Completing the square for a quartic-plus-sextic potential in three dimensions

(a) A particle in three dimensions has H = −∇² + V with V = 2r⁶ − r⁴ (ħ²/2m = 1). E₀ is its lowest energy. Bound E₀ from below by factorizing H, and from above by a trial state.
(b) E₀ is its lowest energy with angular momentum ℓ = 2. The rest is as in (a).
(c) E₀ is its lowest energy with angular momentum ℓ = 3. The rest is as in (a).

Bounds are rounded outwards (lower ones down, upper ones up). Gaps, and the percentages by which bounds miss, come from the rounded numbers as printed.

(a) The ground state has no node, so work among radial states. Here ∇²ψ = ψ″ + 2ψ′/r, with weight r².

For real W(r), integrating ‖ψ′ + Wψ‖² by parts gives H = A†A + U, with A = d/dr + W and U = V + div W − W², where div W = W′ + 2W/r (it is enough to treat ψ that vanish near r = 0). As A†A ≥ 0, E₀ ≥ inf U, and a number lies under U if the difference can be written with no negative term.

With W = ar, U = 2r⁶ − r⁴ − a²r² + 3a, and inf U is largest near a = 1.70. For W = 2r,
  div W = 6 and W² = 4r²
  U = 2r⁶ − r⁴ − 4r² + 6
  U − 3 = 2r⁶ − r⁴ − 4r² + 3 = (r² − 1)²(2r² + 3) ≥ 0
so E₀ ≥ 3.

With W = br³ + ar, U = (2 − b²)r⁶ − (2ab + 1)r⁴ + (5b − a²)r² + 3a, and inf U is largest near a = 1.43 and b = 0.756. For W = 3r³/4 + 17r/12,
  div W = 15r²/4 + 17/4 and W² = 9r⁶/16 + 17r⁴/8 + 289r²/144
  U = 23r⁶/16 − 25r⁴/8 + 251r²/144 + 17/4
  U − 17/4 = 23r⁶/16 − 25r⁴/8 + 251r²/144 = (23/16)r²(r² − 25/23)² + 37r²/828 ≥ 0
so E₀ ≥ 17/4 = 4.25.

Upper bound. The mean energy of any trial state is at least E₀. The state ψ = e^(−ar²/2) has ⟨rⁿ⁺²⟩/⟨rⁿ⟩ = (n + 3)/(2a), and kinetic energy 3a/2. So ⟨H⟩ = 3a/2 + 105/(4a³) − 15/(4a²), which has a minimum near a = 2.51, and a = 5/2 gives E₀ ≤ 15/4 + 42/25 − 3/5 = 483/100 = 4.83.

A more flexible state does better. Take ψ = (1 + 3r²/2)φ with φ = e^(−15r²/8), so that ψ′/φ = −45r³/8 − 3r/4. Averaging over the normalized φ², ⟨rⁿ⁺²⟩/⟨rⁿ⟩ = 2(n + 3)/15, so ⟨r²⟩ = 2/5, ⟨r⁴⟩ = 4/15, ⟨r⁶⟩ = 56/225, ⟨r⁸⟩ = 112/375 and ⟨r¹⁰⟩ = 2464/5625. Then
  norm = ⟨9r⁴/4 + 3r² + 1⟩ = 3/5 + 6/5 + 1 = 14/5
  kinetic = ⟨2025r⁶/64 + 135r⁴/16 + 9r²/16⟩ = 63/8 + 9/4 + 9/40 = 207/20
  potential = ⟨9r¹⁰/2 + 15r⁸/4 − r⁶ − r⁴⟩ = 1232/625 + 28/25 − 56/225 − 4/15 = 14488/5625
and E₀ ≤ (207/20 + 14488/5625)/(14/5) < 4.62.

So 4.25 ≤ E₀ ≤ 4.62, a gap of 8.0% of the zero-point energy (4.60). Numerically (uncertified) E₀ ≈ 4.564. On the same scale the lower bounds 3.00 and 4.25 miss it by 34% and 6.8%, and the upper bounds 4.83 and 4.62 by 5.8% and 1.2%. In the numerical state, and for the last W, ⟨A†A⟩ makes up 6% of E₀ − 17/4 and ⟨U − 17/4⟩ the other 94%.

(b) Writing ψ = r²Yf(r), with Y a spherical harmonic, makes f a radial function in 7 dimensions, with ∇²f = f″ + 6f′/r and weight r⁶.

For real W(r), integrating ‖f′ + Wf‖² by parts gives H = A†A + U, with A = d/dr + W and U = V + div W − W², where div W = W′ + 6W/r (it is enough to treat f that vanish near r = 0).

With W = ar, U = 2r⁶ − r⁴ − a²r² + 7a, and inf U is largest near a = 2.72. For W = 3r,
  div W = 21 and W² = 9r²
  U = 2r⁶ − r⁴ − 9r² + 21
  U − 95/8 = 2r⁶ − r⁴ − 9r² + 73/8 = 2r²(r² − 3/2)² + 5(r² − 27/20)² + 1/80 ≥ 0
so E₀ ≥ 95/8 > 11.87.

Upper bound. The state f = e^(−ar²/2) has ⟨rⁿ⁺²⟩/⟨rⁿ⟩ = (n + 7)/(2a), and kinetic energy 7a/2. So ⟨H⟩ = 7a/2 + 693/(4a³) − 63/(4a²), which has a minimum near a = 3.30, and a = 7/2 gives E₀ ≤ 49/4 + 198/49 − 9/7 = 2941/196 < 15.01.

A more flexible state does better. Take f = (1 + 3r²)φ with φ = e^(−9r²/4), so that f′/φ = 3r/2 − 27r³/2. Averaging over the normalized φ², ⟨rⁿ⁺²⟩/⟨rⁿ⟩ = (n + 7)/9, so ⟨r²⟩ = 7/9, ⟨r⁴⟩ = 7/9, ⟨r⁶⟩ = 77/81, ⟨r⁸⟩ = 1001/729 and ⟨r¹⁰⟩ = 5005/2187. Then
  norm = ⟨9r⁴ + 6r² + 1⟩ = 7 + 14/3 + 1 = 38/3
  kinetic = ⟨729r⁶/4 − 81r⁴/2 + 9r²/4⟩ = 693/4 − 63/2 + 7/4 = 287/2
  potential = ⟨18r¹⁰ + 3r⁸ − 4r⁶ − r⁴⟩ = 10010/243 + 1001/243 − 308/81 − 7/9 = 9898/243
and E₀ ≤ (287/2 + 9898/243)/(38/3) = 89537/6156 < 14.55.

So 11.87 ≤ E₀ ≤ 14.55, a gap of 18% of the height above the bottom of the well (14.5). Numerically (uncertified) E₀ ≈ 14.453. On the same scale the lower bound misses it by 18%, and the upper bounds 15.01 and 14.55 by 3.8% and 0.67%. In the numerical state, ⟨A†A⟩ makes up 12% of E₀ − 95/8 and ⟨U − 95/8⟩ the other 88%.

(c) Writing ψ = r³Yf(r), with Y a spherical harmonic, makes f a radial function in 9 dimensions, with ∇²f = f″ + 8f′/r and weight r⁸.

For real W(r), integrating ‖f′ + Wf‖² by parts gives H = A†A + U, with A = d/dr + W and U = V + div W − W², where div W = W′ + 8W/r (it is enough to treat f that vanish near r = 0).

With W = ar, U = 2r⁶ − r⁴ − a²r² + 9a, and inf U is largest near a = 3.11. For W = 3r,
  div W = 27 and W² = 9r²
  U = 2r⁶ − r⁴ − 9r² + 27
  U − 143/8 = 2r⁶ − r⁴ − 9r² + 73/8 = 2r²(r² − 3/2)² + 5(r² − 27/20)² + 1/80 ≥ 0
so E₀ ≥ 143/8 > 17.87.

Upper bound. The state f = e^(−ar²/2) has ⟨rⁿ⁺²⟩/⟨rⁿ⟩ = (n + 9)/(2a), and kinetic energy 9a/2. So ⟨H⟩ = 9a/2 + 1287/(4a³) − 99/(4a²), which has a minimum near a = 3.63, and a = 7/2 gives E₀ ≤ 63/4 + 2574/343 − 99/49 = 29133/1372 < 21.24.

A more flexible state does better. Take f = (1 + 5r²)φ with φ = e^(−5r²/2), so that f′/φ = 5r − 25r³. Averaging over the normalized φ², ⟨rⁿ⁺²⟩/⟨rⁿ⟩ = (n + 9)/10, so ⟨r²⟩ = 9/10, ⟨r⁴⟩ = 99/100, ⟨r⁶⟩ = 1287/1000, ⟨r⁸⟩ = 3861/2000 and ⟨r¹⁰⟩ = 65637/20000. Then
  norm = ⟨25r⁴ + 10r² + 1⟩ = 99/4 + 9 + 1 = 139/4
  kinetic = ⟨625r⁶ − 250r⁴ + 25r²⟩ = 6435/8 − 495/2 + 45/2 = 4635/8
  potential = ⟨50r¹⁰ − 5r⁸ − 8r⁶ − r⁴⟩ = 65637/400 − 3861/400 − 1287/125 − 99/100 = 71577/500
and E₀ ≤ (4635/8 + 71577/500)/(139/4) < 20.80.

So 17.87 ≤ E₀ ≤ 20.80, a gap of 14% of the height above the bottom of the well (20.7). Numerically (uncertified) E₀ ≈ 20.634. On the same scale the lower bound misses it by 13%, and the upper bounds 21.24 and 20.80 by 2.9% and 0.80%. In the numerical state, ⟨A†A⟩ makes up 23% of E₀ − 143/8 and ⟨U − 143/8⟩ the other 77%.